Branching on symmetry in a 2-RDM bound: 8 electrons in 6 orbitals of the molecule N=NO with its N2–O–H5 angle at 95°

The molecule H₂N₂O (SMILES N=NO, with its heavy atoms numbered from the left), with its N2–O–H5 angle set to 95°. Bond lengths in Å: N1–N2 1.19; N1–H4 1.03. We keep 8 electrons in 6 localized RHF/6-31G orbitals, and freeze the other 16. Filled in the mean field: 1 = σ(N1–H4), 2 = sp(N2), 3 = π(N1–N2), 4 = p(O). Empty: 5 = π*(N1–N2), 6 = σ*(N1–H4).

H = Σ h_pq E_pq + ½ Σ (pq|rs)(E_pq E_rs − δ_qr E_ps), where E_pq = a_p†a_q + b_p†b_q, and a and b annihilate up and down electrons. Our bounds are for this finite model, defined by these rounded integrals, with h_pq = h_qp, (pq|rs) = (qp|rs) = (rs|pq) and all others zero. Repulsion integrals under 3 were replaced by their mean field. All energies are in millihartree.
h11 = −3537, h22 = −3584, h33 = −3441, h44 = −2989, h55 = −3198, h66 = −2433, h12 = 99, h16 = −353, h26 = −54, h34 = −96, h35 = 163, h45 = 97
(11|11) = 761, (11|22) = 279, (11|33) = 444, (11|44) = 238, (11|55) = 455, (11|66) = 672, (22|22) = 807, (22|33) = 477, (22|44) = 318, (22|55) = 518, (22|66) = 270, (33|33) = 535, (33|44) = 284, (33|55) = 546, (33|66) = 407, (44|44) = 748, (44|55) = 314, (44|66) = 228, (55|55) = 578, (55|66) = 418, (66|66) = 655
(12|12) = 3, (13|13) = 25, (15|15) = 28, (16|16) = 171, (23|23) = 39, (25|25) = 54, (26|26) = 10, (34|34) = 7, (35|35) = 177, (36|36) = 12, (45|45) = 29, (56|56) = 16
(11|12) = −8, (11|16) = 57, (11|26) = −32, (11|34) = −23, (11|35) = 133, (11|45) = −39, (22|12) = −3, (22|16) = 46, (22|26) = 61, (22|34) = 28, (22|35) = −169, (22|45) = −33, (33|12) = −14, (33|16) = 98, (33|26) = 10, (33|45) = −46, (44|16) = 11, (44|26) = 11, (44|34) = 6, (44|35) = −54, (44|45) = 94, (55|12) = −13, (55|16) = 107, (55|26) = 15, (55|35) = −13, (55|45) = −44, (66|12) = −3, (66|16) = 9, (66|26) = −31, (66|34) = −20, (66|35) = 114, (66|45) = −34
(12|16) = −15, (12|35) = −5, (13|14) = −4, (13|15) = 26, (13|25) = −5, (13|36) = 14, (13|46) = −3, (13|56) = 17, (14|15) = −5, (14|36) = −3, (14|56) = −3, (15|25) = −5, (15|36) = 15, (15|46) = −3, (15|56) = 18, (16|26) = 6, (16|34) = −9, (16|35) = 51, (16|45) = −17, (23|24) = 7, (23|25) = −45, (23|56) = −5, (24|25) = −8, (25|36) = −5, (26|34) = 4, (26|35) = −27, (34|35) = −31, (35|45) = −9, (36|56) = 13, (46|56) = −3

We want a narrow window on the energy E of the lowest singlet. Does symmetry help more than further positivity conditions? The variational 2-RDM (two-electron reduced density matrix) lower bound, or bootstrap, is a semidefinite program. Its unknowns are the one- and two-body moments (expectation values), and it minimizes ⟨H⟩ under conditions that the true state meets. The moments that it finds, the minimizer, need not be those of any state. They can be taken real, and averaged over spin rotations and the changes of orbitals' signs that leave H unchanged. We start with the sum rules ⟨N⟩ = 8, ⟨E_pq N⟩ = 8⟨E_pq⟩ and ⟨S²⟩ = 0, and with ⟨O†O⟩ ≥ 0 for every O that removes two electrons (the P condition), adds two (Q) or moves one (G). Our plan from the start is to branch on a symmetry. In the first step we compare that with some cheap conditions, and then we set a target for the gap. At each later step we try further conditions, going on to larger ones, up to a limit, if none gains much. We shortlist them by their results, and from that list keep the cheapest that meets the target, or else the cheapest that gains at least half as much as the best.

For orbital 1, say, α1 = a1†a1, β1 = b1†b1, α1′ = 1 − α1, n1 = E11, m1 = 2 − n1, S1 is its spin, and z1, s1 and d1 project on zero, single and double occupation. A configuration lists the number of electrons in each orbital. The upper bound comes from a trial state, here the lowest singlet eigenvector, at −16301.919. Its main configurations, with their weights rounded down, are 222200 94.1%, 220220 4.3%, 022202 0.73%, 121211 0.23%, 221120 0.15%, 202220 0.14%. Numbers are computed in floating point unless they are called proved. Proved bounds are rounded outwards. Unproved energies and gains can be off by 1 in their last digit, as we round them so that they add up. Working uses the printed numbers, an expectation value given without working uses the unrounded moments, and a 0 may be a small number rounded.

Step 1. P, Q and G give −16304.396, which leaves a gap of 2.477. We show a few of the moments, rounded, in units of 10⁻⁴. We mostly pick ones that differ a lot from the trial state's, or that a test below depends on.
moment | meaning | trial state | minimizer
z1 | σ(N1–H4) empty | 80 | 95
m1m3 | holes in σ(N1–H4) times holes in π(N1–N2) | 41 | 106
m1n5 | holes in σ(N1–H4) times electrons in π*(N1–N2) | 52 | 150
n5n6 | electrons in π*(N1–N2) times electrons in σ*(N1–H4) | 53 | 173
S1·S5 | spin correlation of σ(N1–H4) and π*(N1–N2) | 6 | 11
E61² | a pair from σ(N1–H4) to σ*(N1–H4) | −1760 | −1865
E51E63 | electrons from σ(N1–H4) to π*(N1–N2) and from π(N1–N2) to σ*(N1–H4) | −194 | −395
Against the trial state, the minimizer changes the terms of H that move no electrons by +3.00. Among the others, it saves most on moving a pair from σ(N1–H4) to σ*(N1–H4) (−1.80), then two electrons from σ(N1–H4) and π(N1–N2) to π*(N1–N2) and σ*(N1–H4) (−1.47), then a pair from σ(N1–H4) to π*(N1–N2) (−0.72).
With K = n5 + n6 electrons excited, ⟨K(K − 1)⟩/⟨K⟩ would be 1 for double excitations alone. It is 1.03 in the trial state and 1.23 in the minimizer, whose excitations come in larger bunches.

To find the numbered tests, we scan thousands of simple inequalities at the minimizer, and pick a few that it breaks, favouring short ones with a large estimated gain.

(1) W = S1·S3 − S1·S5 vanishes unless σ(N1–H4) has an unpaired electron. If only orbital 3 has one too, W ≥ −¾, and if only 5 has, W ≥ −¼. If both have, W is 0 in the quartet and ±½√3 in the doublets. So, rounding down, W ≥ −⅞ s1.
⟨⅞ s1 + S1·S3 − S1·S5⟩ = ⅞(14) + (−12) − 11 = −10.75, which is impossible. The trial state gives 4.2. Mixing in 10.75/14.95 ≈ 72% of the trial state would repair it, so alone it can close at most that much of the gap.

Erdahl's T1 condition is ⟨O†O + OO†⟩ ≥ 0 for any sum O of products of three annihilators. The three-body terms cancel. T2 is like T1, but for products of a creator followed by two annihilators. Braces limit O to some orbitals. Three sets in braces give the orbitals for each of O's three factors. Doublet or quartet limits O to that spin. We can ask that a few orbitals have a positive reduced density matrix, with only the electron numbers and spins that the other orbitals can complete. Its higher moments are new unknowns, shared with any other condition on those orbitals.
A condition's cost is its number of Lagrange multipliers: one for an equation or inequality, and r(r + 1)/2 for each spin block with r rows, which makes 2034 for P, Q and G. Its least eigenvalue is that of its matrix at the current minimizer, in the moments' units, with a row for each distinct product of operators. Its gain is the rise in the bound when we add it and solve again. A density matrix has a row for each allowed state. Higher moments are chosen to make the least eigenvalue as large as possible, even where kept conditions share them.
To search for good orbitals for a type of condition, we estimate the gains of many choices, solve with up to three of the most promising, and list the best. Other candidates may just take the orbitals of a numbered test. In all we solve with 12 conditions, and list 6.
condition | cost | least eigenvalue | gain
(1) alone | 1 | – | 0.095
doublet T2 on {3,5}†{1,6}{1,6} | 36 | −21 | 0.908
quartet T2 on {1,2,3,6}†{1,6}{5,6} | 78 | −12 | 0.756
density matrix of {1,5,6} | 91 | −2.1 | 0.907
(1) for every choice of orbitals | 120 | – | 0.096
T1 on {1,3,5,6} | 220 | −19 | 1.154

Now consider symmetry. Every term of H changes the number of electrons in {1,2,6} by an even amount, so an eigenstate can be taken to have a definite parity there, which is that of the number of singly occupied orbitals.
{1,2,6} is even in the trial state, which requires four inequalities. The minimizer does worst on s1 + s2 − s6 ≥ 0, with ⟨s1 + s2 − s6⟩ = 14 + 14 − 34 = −6, which shows that it mixes in the other parity.

We can add the density matrix of such a set with both parities, or branch: solve once with only its even states and once with only its odd ones, and take the lower of the two bounds.
orbitals | both parities | even | odd | gain
{1,2,6} | −16303.872 | −16303.857 | −15926.643 | 0.539
As planned, we branch on {1,2,6}, which gains less than the best of the conditions above, even though we put a low cap on their cost. The density matrix with both parities already gives 0.524 of that gain. Adding all of T1 instead would gain 2.040 at a cost of 2695. The odd branch is already above the trial state, so only the even one needs more work, and its gap is 1.938. We set a target of 0.3. From now on, a density matrix keeps only the states that can occur in that branch.

Step 2.
moment | meaning | trial state | minimizer
z1 | σ(N1–H4) empty | 80 | 94
m1n5 | holes in σ(N1–H4) times electrons in π*(N1–N2) | 52 | 128
n5n6 | electrons in π*(N1–N2) times electrons in σ*(N1–H4) | 53 | 139
E61² | a pair from σ(N1–H4) to σ*(N1–H4) | −1760 | −1845
E31E65 | electrons from σ(N1–H4) to π(N1–N2) and from π*(N1–N2) to σ*(N1–H4) | −275 | −367
⟨K(K − 1)⟩/⟨K⟩ is 1.19, against 1.03 in the trial state.

(2) The spin of σ(N1–H4) can't pair fully with π(N1–N2) and σ*(N1–H4) at once. They have spin j ≤ 1, and its product with a spin ½ is at least −(j + 1)/2. So S1·(S3 + S6) ≥ −s1.
⟨s1 + S1·S3 + S1·S6⟩ = 15 + (−11) + (−10) = −6, which is impossible. The trial state gives 3.8.

(3) This tests the amplitude for moving two electrons from σ(N1–H4) and π*(N1–N2) to π(N1–N2) and σ*(N1–H4) with the T2 operators u = b1†a1a6 and v = b3†a1a5, writing (u,v) for ⟨u†v + vu†⟩.
(u,u) = ⟨α1β1′α6 + α1′β1α6′⟩ = ⟨½ m1 − z1 + ⅔ S1·S6⟩ = ½(203) − 94 + ⅔(−10) ≈ 0.8
(v,v) = ⟨α1β3′α5 + α1′β3α5′⟩ = ⟨½ m1 − ¼ m1m3 − ¼ m1n5 + ¼ m3n5 + ⅓ S1·S3 + ⅓ S1·S5 + ⅓ S3·S5⟩ = ½(203) − ¼(106) − ¼(128) + ¼(1854) + ⅓(−11) + ⅓(12) + ⅓(−13) = 502.5
(u,v) = ⟨−a6†b3†b1a5⟩ = ⟨−⅓ E31E65 − ⅙ E61E35⟩ = −⅓(−367) − ⅙(250) ≈ 81
For O = 9u − v, (O,O) = 81(0.8) + 502.5 − 18(81) ≈ −891, which is impossible. The trial state gives 160. So alone it can close at most 891/1051 ≈ 85% of the gap.

(4) The spin of π*(N1–N2) can couple to σ(N1–H4) only while that holds one electron, and S1·S5 is −¾ in a singlet and ¼ in a triplet. So S1·S5 ≤ ¼ s1.
⟨¼ s1 − S1·S5⟩ = ¼(15) − 12 = −8.25, which is impossible. The trial state gives 1.5. So alone it can close at most 8.25/9.75 ≈ 85% of the gap.

T2′ extends T2 by letting each of its two squares add its own single annihilators, on any of the same orbitals, to O.
We solve with 18 conditions, and list 12.
condition | cost | least eigenvalue | gain
(3) alone | 1 | – | 0.655
(4) alone | 1 | – | 0.112
(3) with any coefficients | 3 | −12 | 0.686
(4) for every choice of orbitals | 30 | – | 0.134
quartet T2 on {1,5,6} | 45 | −6.2 | 0.105
(2) for every choice of orbitals | 60 | – | 0.075
density matrix of {1,3,6} | 80 | −1.0 | 0.436
T2′ on {1,5} | 81 | −15 | 0.100
T1 on {1,3}{1,5}{5,6} | 88 | −16 | 0.636
doublet T1 on {5,6}{1,3,6}{1,3,6} | 120 | −20 | 0.936
quartet T2 on {1,3,5}†{1,5,6}{3,5,6} | 171 | −21 | 1.112
T1 on {1,3,5,6} | 220 | −22 | 1.013
We keep (3) alone, and the gap falls to 1.283.

Step 3.
moment | meaning | trial state | minimizer
z3 | π(N1–N2) empty | 436 | 445
m3n6 | holes in π(N1–N2) times electrons in σ*(N1–H4) | 49 | 115
n5n6 | electrons in π*(N1–N2) times electrons in σ*(N1–H4) | 53 | 131
S3·S6 | spin correlation of π(N1–N2) and σ*(N1–H4) | 6 | 14
E51E63 | electrons from σ(N1–H4) to π*(N1–N2) and from π(N1–N2) to σ*(N1–H4) | −194 | −328

(5) The spin of π(N1–N2) can couple to σ*(N1–H4) only while that holds one electron. So S3·S6 ≤ ¼ s6.
⟨¼ s6 − S3·S6⟩ = ¼(34) − 14 = −5.5, which is impossible. The trial state gives 2.7. So alone it can close at most 5.5/8.2 ≈ 67% of the gap.

(6) This tests the amplitude for moving two electrons from σ(N1–H4) and π*(N1–N2) to π(N1–N2) and σ*(N1–H4) with the T2 operators u = b3†a3a5, v = b4†a4a5, w = b1†a3a6 and x = b3†a1a6.
(u,u) = ⟨α3β3′α5 + α3′β3α5′⟩ = ⟨½ m3 − z3 + ⅔ S3·S5⟩ = 9
(v,v) = ⟨α4β4′α5 + α4′β4α5′⟩ = ⟨½ m4 − z4 + ⅔ S4·S5⟩ = 9
(w,w) = ⟨β1′α3α6 + β1α3′α6′⟩ = ⟨½ m3 − ¼ m1m3 + ¼ m1n6 − ¼ m3n6 + ⅓ S1·S3 + ⅓ S1·S6 + ⅓ S3·S6⟩ = 500
(x,x) = ⟨α1β3′α6 + α1′β3α6′⟩ = ⟨½ m1 − ¼ m1m3 − ¼ m1n6 + ¼ m3n6 + ⅓ S1·S3 + ⅓ S1·S6 + ⅓ S3·S6⟩ = 11
(u,v) = ⟨−a3†b4†b3a4⟩ = ⟨⅔ S3·S4⟩ = −8
(u,w) = ⟨−a6†b3†b1a5⟩ = ⟨−⅓ E31E65 − ⅙ E61E35⟩ = 73
(u,x) = ⟨a1†a6†a5a3⟩ = ⟨⅙ E13E65 − ⅙ E63E15⟩ = −2
(v,w) = 0
(v,x) = 0
(w,x) = ⟨−a3†b3†b1a1⟩ = ⟨−½ E31²⟩ = −45
For O = 6u + 4v − w − x, (O,O) = 36(9) + 16(9) + 500 + 11 + 48(−8) − 12(73) − 12(−2) − 8(0) − 8(0) + 2(−45) = −347, which is impossible. The trial state gives 133. So alone it can close at most 347/480 ≈ 72% of the gap.

We solve with 13 conditions, and list 8.
condition | cost | least eigenvalue | gain
(6) alone | 1 | – | 0.105
(5) alone | 1 | – | 0.022
density matrix of {3,6} | 15 | −2.9 | 0.022
quartet T2 on {1,5,6} | 45 | −7.9 | 0.036
quartet T2 on {1,3}†{1,5,6}{3,5,6} | 78 | −5.9 | 0.171
T2′ on {3,6} | 81 | −11 | 0.019
doublet T1 on {1,3,5,6} | 210 | −16 | 0.393
doublet T2 on {1,3,5}†{1,6}{3,6} | 231 | −9.3 | 0.223
We keep doublet T1 on {1,3,5,6}, and the gap falls to 0.890.

Step 4.
moment | meaning | trial state | minimizer
z1 | σ(N1–H4) empty | 80 | 82
m1n5 | holes in σ(N1–H4) times electrons in π*(N1–N2) | 52 | 73
n5n6 | electrons in π*(N1–N2) times electrons in σ*(N1–H4) | 53 | 83
E31E65 | electrons from σ(N1–H4) to π(N1–N2) and from π*(N1–N2) to σ*(N1–H4) | −275 | −314
E61E53 | electrons from σ(N1–H4) to σ*(N1–H4) and from π(N1–N2) to π*(N1–N2) | −717 | −790
Against the trial state, the minimizer changes the terms of H that move no electrons by +1.59. Among the others, it saves most on moving two electrons from σ(N1–H4) and π(N1–N2) to π*(N1–N2) and σ*(N1–H4) (−0.91), then two electrons from sp(N2) and π(N1–N2) to π*(N1–N2) and σ*(N1–H4) (−0.55).

(7) This tests the amplitude for moving two electrons from σ(N1–H4) and π*(N1–N2) to π(N1–N2) and σ*(N1–H4) with the T2 operators u = b1†a1a6, v = b1†a3a5, w = b3†a1a5 and x = b1†a2a6.
(u,u) = ⟨α1β1′α6 + α1′β1α6′⟩ = ⟨½ m1 − z1 + ⅔ S1·S6⟩ = 8
(v,v) = ⟨β1′α3α5 + β1α3′α5′⟩ = ⟨½ m3 − ¼ m1m3 + ¼ m1n5 − ¼ m3n5 + ⅓ S1·S3 + ⅓ S1·S5 + ⅓ S3·S5⟩ = 5
(w,w) = ⟨α1β3′α5 + α1′β3α5′⟩ = ⟨½ m1 − ¼ m1m3 − ¼ m1n5 + ¼ m3n5 + ⅓ S1·S3 + ⅓ S1·S5 + ⅓ S3·S5⟩ = 515
(x,x) = ⟨β1′α2α6 + β1α2′α6′⟩ = ⟨½ m2 − ¼ m1m2 + ¼ m1n6 − ¼ m2n6 + ⅓ S1·S2 + ⅓ S1·S6 + ⅓ S2·S6⟩ = 98
(u,v) = ⟨a1†a6†a5a3⟩ = ⟨⅙ E13E65 − ⅙ E63E15⟩ = −3
(u,w) = ⟨−a6†b3†b1a5⟩ = ⟨−⅓ E31E65 − ⅙ E61E35⟩ = 65
(u,x) = ⟨−a2†a1 + a2†a1β1′ + a2†a1α6⟩ = ⟨−½ E21 + ½ E21m1 + ⅙ E21n6 − ⅙ E61E26⟩ = −10
(v,w) = ⟨−a3†b3†b1a1⟩ = ⟨−½ E31²⟩ = −36
(v,x) = ⟨a2†a6†a5a3⟩ = ⟨⅙ E23E65 − ⅙ E63E25⟩ = 4
(w,x) = 0
For O = 20u − 7v − 3w + 2x, (O,O) = 400(8) + 49(5) + 9(515) + 4(98) − 280(−3) − 120(65) + 80(−10) + 42(−36) − 28(4) − 12(0) = −912, which is impossible. The trial state gives 646. So alone it can close at most 912/1558 ≈ 59% of the gap.

We solve with 25 conditions, and list 11.
condition | cost | least eigenvalue | gain
(7) alone | 1 | – | 0.058
(7) with any coefficients | 10 | −1.8 | 0.066
T1 on {1,2,3} | 37 | 9426 | 0.000
quartet T2 on {1,5,6} | 45 | −1.7 | 0.003
T1 on {1}{3,5}{1,2,6} | 65 | −2.1 | 0.019
doublet T2 on {3,5}†{1,6}{1,2,6} | 136 | −5.2 | 0.118
doublet T1 on {1,6}{3,5}{1,2,6} | 136 | −6.4 | 0.199
T1 on {1,2,3,6} | 220 | −0.47 | 0.005
doublet T2 on {1,3,5}†{1,6}{3,6} | 231 | −2.7 | 0.057
T1 on {1,3,5}{1,5,6}{2,3,5,6} | 650 | −7.1 | 0.265
T2′ on {1,6}†{1,6}{3,4,5} | 673 | −6.5 | 0.156
We keep doublet T1 on {1,6}{3,5}{1,2,6}, and the gap falls to 0.691.

Step 5.
moment | meaning | trial state | minimizer
m1n5 | holes in σ(N1–H4) times electrons in π*(N1–N2) | 52 | 75
n5n6 | electrons in π*(N1–N2) times electrons in σ*(N1–H4) | 53 | 87
E51E56 | electrons from σ(N1–H4) to π*(N1–N2) and from σ*(N1–H4) to π*(N1–N2) | 1 | −12
E61E53 | electrons from σ(N1–H4) to σ*(N1–H4) and from π(N1–N2) to π*(N1–N2) | −717 | −792
E62E53 | electrons from sp(N2) to σ*(N1–H4) and from π(N1–N2) to π*(N1–N2) | 525 | 579

(8) This tests the amplitude for moving two electrons from σ(N1–H4) and σ*(N1–H4) to π*(N1–N2) with the T2 operators u = b5†a1a6, v = b1†a1a3, w = b6†a5a6 and x = b3†a3a5.
(u,u) = ⟨α1β5′α6 + α1′β5α6′⟩ = ⟨½ n6 + ¼ m1n5 − ¼ m1n6 − ¼ n5n6 + ⅓ S1·S5 + ⅓ S1·S6 + ⅓ S5·S6⟩ = 3
(v,v) = ⟨α1β1′α3 + α1′β1α3′⟩ = ⟨½ m1 − z1 + ⅔ S1·S3⟩ = 3
(w,w) = ⟨α5α6β6′ + α5′α6′β6⟩ = ⟨½ n6 − d6 + ⅔ S5·S6⟩ = 6
(x,x) = ⟨α3β3′α5 + α3′β3α5′⟩ = ⟨½ m3 − z3 + ⅔ S3·S5⟩ = 16
(u,v) = ⟨−a6†b1†b5a3⟩ = ⟨−⅙ E13E65 − ⅓ E63E15⟩ = 3
(u,w) = ⟨−a5†b5†b6a1⟩ = ⟨−½ E51E56⟩ = 6
(u,x) = 0
(v,w) = 0
(v,x) = ⟨a5†b1†b3a1⟩ = ⟨−⅙ E53m1 + ⅓ E51E13⟩ = −1
(w,x) = ⟨a3†b6†b3a6⟩ = ⟨−⅔ S3·S6⟩ = −5
For O = 3u − 2v − 2w − x, (O,O) = 9(3) + 4(3) + 4(6) + 16 − 12(3) − 12(6) − 6(0) + 8(0) + 4(−1) + 4(−5) = −53, which is impossible. The trial state gives 54. So alone it can close at most 53/107 ≈ 50% of the gap.

We solve with 30 conditions, and list 12. From a long list like this one we also drop some at random, but never the best of all.
condition | cost | least eigenvalue | gain
(8) alone | 1 | – | 0.011
quartet T2 on {1,5,6} | 45 | −4.4 | 0.016
T1 on {2,6}{3,6}{1,3,5} | 218 | −1.1 | 0.008
T1 on {2,3,4,5} | 220 | −1.3 | 0.008
density matrices of {1,2,5}, {1,3,5}, {1,5,6} and {3,4,5} | 289 | −1.9 | 0.191
density matrix of {1,3,5,6} | 364 | −0.74 | 0.316
quartet T2 on {1,2,3,4,5}†{1,5,6}{3,5,6} | 465 | −7.1 | 0.145
T1 on {1,3,5}{1,5,6}{2,3,5,6} | 650 | −3.2 | 0.066
T2 on {1,3,5,6}†{1,5}{3,6} | 664 | −4.7 | 0.028
all of T1 | 2695 | −12 | 0.344
quartet T2 on {1,2,3,5,6}†{1,3,4,5,6}{2,3,4,5,6} | 2850 | −12 | 0.427
T2′ on {1,2,5,6} | 2928 | −8.3 | 0.110
The last addition has raised the gain of quartet T2 on {1,5,6} from 0.003 to 0.016. We keep quartet T2 on {1,2,3,5,6}†{1,3,4,5,6}{2,3,4,5,6}, and the gap falls to 0.264.

That meets the target. Without branching, the same additions and the density matrix of {1,2,6} with both parities would leave 0.287. For comparison, the even branch would leave 0.347 with all of T1 at a cost of 2695, or 0.023 with all of T2′ at a cost of 30201.

For the conditions that we kept, the Lagrange multipliers write H as a constant plus terms with nonnegative expectation values (a sum-of-squares certificate, too long to print). Rounding them and the trial state, checking in exact arithmetic and rounding the result outwards proves that the odd branch is at least −15926.644, and that −16302.183 ≤ E ≤ −16301.919.
Evaluating the certificate in the trial state shows where the remaining gap is, rounded so as to add up: 0.005 in P, 0.030 in Q, 0.102 in G, 0.005 in the density matrix of {1,2,6} and 0.122 in quartet T2 on {1,2,3,5,6}†{1,3,4,5,6}{2,3,4,5,6}. The other conditions have under 0.001 each.